Stark shift of 4-fluorocyclopentene at 120 kV/cm

Treat 4-fluorocyclopentene (SMILES FC1CC=CC1), in one puckered conformation, as a rigid rotor with principal axes a, b and c, ignoring nuclear spin and any torsion or inversion (whose tunnelling can average away a component of a real dipole). Its calculated dipole (B3LYP/def2-SVPD) is 1.31 D along the a axis and 1.39 D along the c axis. With no angular momentum about the field, a state is a function of the field's direction n = (x, y, z) in the frame (a, b, c). In GHz, with its rounded rotational constants, a coupling of 0.5034 per D·kV/cm and L = −i n×∇ on the unit sphere,

H = 5.94 L_x² + 3.6 L_y² + 2.76 L_z² − 79.1x − 84z.

Bound its lowest eigenvalue E, and how well 120 kV/cm orients the dipole. All claims are about this model, not about experiment.

Bounds, including derived ones and any figure marked "at least", are rounded outwards (lower ones down, upper ones up), and the field term's minimum is rounded down. Gaps and percentages come from the printed bounds.

The field term alone gives E ≥ −115.382. To use the kinetic energy, take Barta's bound E ≥ min Hψ/ψ with ψ = exp(k·n). The linear part of this local energy is (6.36k_x − 79.1)x + (9.54k_z − 84)z, when k_y = 0, and the rest is −5.94(n×k)_x² − 3.6(n×k)_y² − 2.76(n×k)_z². Cancelling the linear part, with k ≈ (12.4, 0, 8.81), proves E ≥ −888, worse than before. The better choice k = (2.5, 0, 2.4) has

Hψ/ψ ≈ −63.2x − 61.104z − 20.736x² + 43.2xz − 51.464y² − 22.5z².

Add 51.47(x² + y² + z² − 1), which is zero, and complete the squares:

30.73(x + 0.7028z − 1.028)² + 0.0056y² + 13.79(z − 0.6051)² − 89.009.

Done in exact fractions, this gives E ≥ −89.01.

From above, k = (2.76, 0, 2.64) has |⟨n⟩| = coth 2|k| − 1/(2|k|) = 0.8690871, with |k| = 3.819319, and energy (0.8690871/3.819319)(3.18·2.76² + 4.77·2.64² − 79.1·2.76 − 84·2.64). Hence E ≤ −87.062.

For a convergent ladder, keep the spherical harmonics up to J, and within the rest replace the field term by its minimum, about −115.382. That lowers H and leaves only shell J + 1 coupled; higher shells lie above 2.76(J + 2)(J + 3) − 115.382. At J = 0 the coupled levels solve E = −79.1²/[3(−109.0 − E)] − 84²/[3(−105.8 − E)], the rest of shell 1 lies at −106.7, and the bound is the least of all these.

J | lower | Ritz (upper) | gap/|E| | time
0 | −140 | 0 | 161% | 6 ms
1 | −128 | −62 | 76% | 4 ms
2 | −109 | −80 | 33% | 5 ms
3 | −91.4 | −85.8 | 6.4% | 6 ms
4 | −87.36 | −86.95 | 0.47% | 7 ms
5 | −87.126 | −87.102 | 0.028% | 9 ms
6 | −87.11526 | −87.11430 | 0.0011% | 10 ms
7 | −87.114901 | −87.114873 | 3.2×10⁻⁵% | 10 ms
8 | −87.114893 | −87.114891 | 2.3×10⁻⁶% | 20 ms

So the exponentials miss E by 2.2% from below and 0.061% from above, and the ladder passes them at J = 4 and J = 5. Second-order perturbation theory, −(79.1²/6.36 + 84²/9.54)/3 = −574, is too low by at least 480. Harmonic libration about the field, with quanta 28.82 and 32.03, gives half their sum less 115.382, or −84.96, too high by at least 2.1. Taken alone, the dipole along a gives [−58.315, −58.314] and the dipole along c gives [−58.257, −58.256]; their sum is too low by at least 29.

E is concave in the field, and its slope against the relative field is −√(79.1² + 84²)⟨cos⟩, for the angle between dipole and field. At 118.8 and 121.2 kV/cm it is at least −86.11374 and −88.11682, against at most −87.11489 midway. So (−86.11374 + 87.11489)/0.01 ≤ √(79.1² + 84²)⟨cos⟩ ≤ (−87.11489 + 88.11682)/0.01, and for 4-fluorocyclopentene ⟨cos⟩ lies in [0.86768, 0.86837]. The last Ritz state has ⟨n⟩ = (0.627, 0, 0.602), uncertified, for a dipole along (0.686, 0, 0.728). The next eigenvalue of this H, 6.36 above E without a field, lies in [−58.53455, −58.53452] by the last row's matrices, which is 28.5803 to 28.5804 above it.

Gaps and ratios use the printed bounds unless stated. Intermediate decimals and uncertified values are each rounded from full precision. The comparisons with E use the table's best bounds, which are tighter than the worked exponentials'.